Spectral gap of a quantum graph with 13 vertices and 21 wires

The wires are AB, AE, AI, BC, BF, BM, CD, CF, DE, DL, EG, FG, GH, HI, HJ, HL, IK, JK, JM, KL, LM of length 1. The Hamiltonian is −d²/dx², with ψ continuous and outgoing slopes that add up to zero at each vertex, so λ₁ = 0. Bound the gap λ₂. Does deleting a wire raise it or lower it?

Bounds are rounded outwards (lower ones down, upper ones up). Percentages and ratios come from the printed bounds.

No single cut disconnects the graph, so rearrangement compares it with a ring of the same length 21: λ₂ ≥ 4π²/441 ≥ 0.0895.

From above, take ψ linear on each wire, with A = −3, B = −7, C = −11, D = −5, E = −6, F = −11, G = −5, H = 7, I = 7, J = 10, K = 11, L = 6, M = 4.

wire | ℓ | ∫ψ′² | ∫ψ | ∫ψ²
AB | 1 | 16 | −5 | 79/3
AE | 1 | 9 | −9/2 | 21
AI | 1 | 100 | 2 | 37/3
BC | 1 | 16 | −9 | 247/3
BF | 1 | 16 | −9 | 247/3
BM | 1 | 121 | −3/2 | 37/3
CD | 1 | 36 | −8 | 67
CF | 1 | 0 | −11 | 121
DE | 1 | 1 | −11/2 | 91/3
DL | 1 | 121 | 1/2 | 31/3
EG | 1 | 1 | −11/2 | 91/3
FG | 1 | 36 | −8 | 67
GH | 1 | 144 | 1 | 13
HI | 1 | 0 | 7 | 49
HJ | 1 | 9 | 17/2 | 73
HL | 1 | 1 | 13/2 | 127/3
IK | 1 | 16 | 9 | 247/3
JK | 1 | 1 | 21/2 | 331/3
JM | 1 | 36 | 7 | 52
KL | 1 | 25 | 17/2 | 223/3
LM | 1 | 4 | 5 | 76/3
all | 21 | 709 | −3/2 | 3253/3

With its mean removed, λ₂ ≤ 709/(3253/3 − (−3/2)²/21) = 59556/91075 ≤ 0.6540.

On all such functions, ∫ψ′² − 0.63∫ψ² has the diagonal (2.37, 3.16, 2.37, 2.37, 2.37, 2.37, 2.37, 3.16, 2.37, 2.37, 2.37, 3.16, 2.37) and the off-diagonals −1.105 for ℓ = 1. Of its pivots 2.37, 2.64, 1.91, 1.73, 0.856, −1.11, 6.33, 2.97, 1.89, 1.92, 0.883, 1.25, 0.795, one is negative, so these functions' gap exceeds 0.63. The rest of a general ψ vanishes at the vertices, adds its energy without a cross term, and costs at least π². By Cauchy–Schwarz, 1/λ₂ ≤ 1/0.63 + 1/π², so λ₂ ≥ 0.5921. Dividing the wires into equal elements, the same two arguments give:

length | nodes | lower | upper | width/upper | time
1 | 13 | 0.611 | 0.653 | 6.4% | 1 ms
1/2 | 34 | 0.6177 | 0.6276 | 1.6% | 2 ms
1/4 | 76 | 0.6190 | 0.6216 | 0.42% | 5 ms
1/8 | 160 | 0.61939 | 0.62001 | 0.10% | 20 ms

On a wire of length ℓ, a solution of energy k² is fixed by its end values, which allows an exact count. The number of levels below k² is Σ⌊kℓ/π⌋ plus the number of negative Gaussian pivots of the vertex matrix with diagonal Σ cot kℓ and off-diagonals −1/sin kℓ.

Here every kℓ is below π, so only the pivots count.

k | pivots, A to M | count
0.78708 | 2.99, 3.32, 2.39, 2.16, 0.999, −1.90, 7.00, 3.70, 2.32, 2.39, 1.01, 1.13, 0.00084 | 1
0.78709 | 2.99, 3.32, 2.39, 2.16, 0.999, −1.91, 7.00, 3.70, 2.32, 2.39, 1.01, 1.13, −0.00038 | 2

The count alone gives 0.619494 ≤ λ₂ ≤ 0.619511, and its lower bound is 6.9 times the first one.

Deleting a wire removes both a connection and some length. The same count is repeated for each wire.

deleted | trial ψ at its vertices | new λ₂ ≥ | new λ₂ ≤ | change of midpoint
GH | −5, 7 | 0.42229 | 0.42230 | −32%
BM | −7, 4 | 0.41511 | 0.41512 | −33%
DL | −5, 6 | 0.42705 | 0.42706 | −31%
AI | −3, 7 | 0.44696 | 0.44697 | −28%
CD | −11, −5 | 0.54666 | 0.54667 | −12%
FG | −11, −5 | 0.53333 | 0.53334 | −14%
JM | 10, 4 | 0.55978 | 0.55979 | −9.6%
KL | 11, 6 | 0.60308 | 0.60309 | −2.7%
AB | −3, −7 | 0.55718 | 0.55719 | −10%
BC | −7, −11 | 0.63336 | 0.63337 | +2.2%
BF | −7, −11 | 0.63374 | 0.63375 | +2.3%
IK | 7, 11 | 0.60315 | 0.60316 | −2.6%
AE | −3, −6 | 0.59542 | 0.59543 | −3.9%
HJ | 7, 10 | 0.62517 | 0.62518 | +0.92%
LM | 6, 4 | 0.62369 | 0.62370 | +0.68%
DE | −5, −6 | 0.63118 | 0.63119 | +1.9%
EG | −6, −5 | 0.62811 | 0.62813 | +1.4%
HL | 7, 6 | 0.64033 | 0.64034 | +3.4%
JK | 10, 11 | 0.68415 | 0.68416 | +10%
CF | −11, −11 | 0.68346 | 0.68347 | +10%
HI | 7, 7 | 0.64359 | 0.64360 | +3.9%

Among these, the largest rise is 10%, for JK, and the largest fall is 33%, for BM.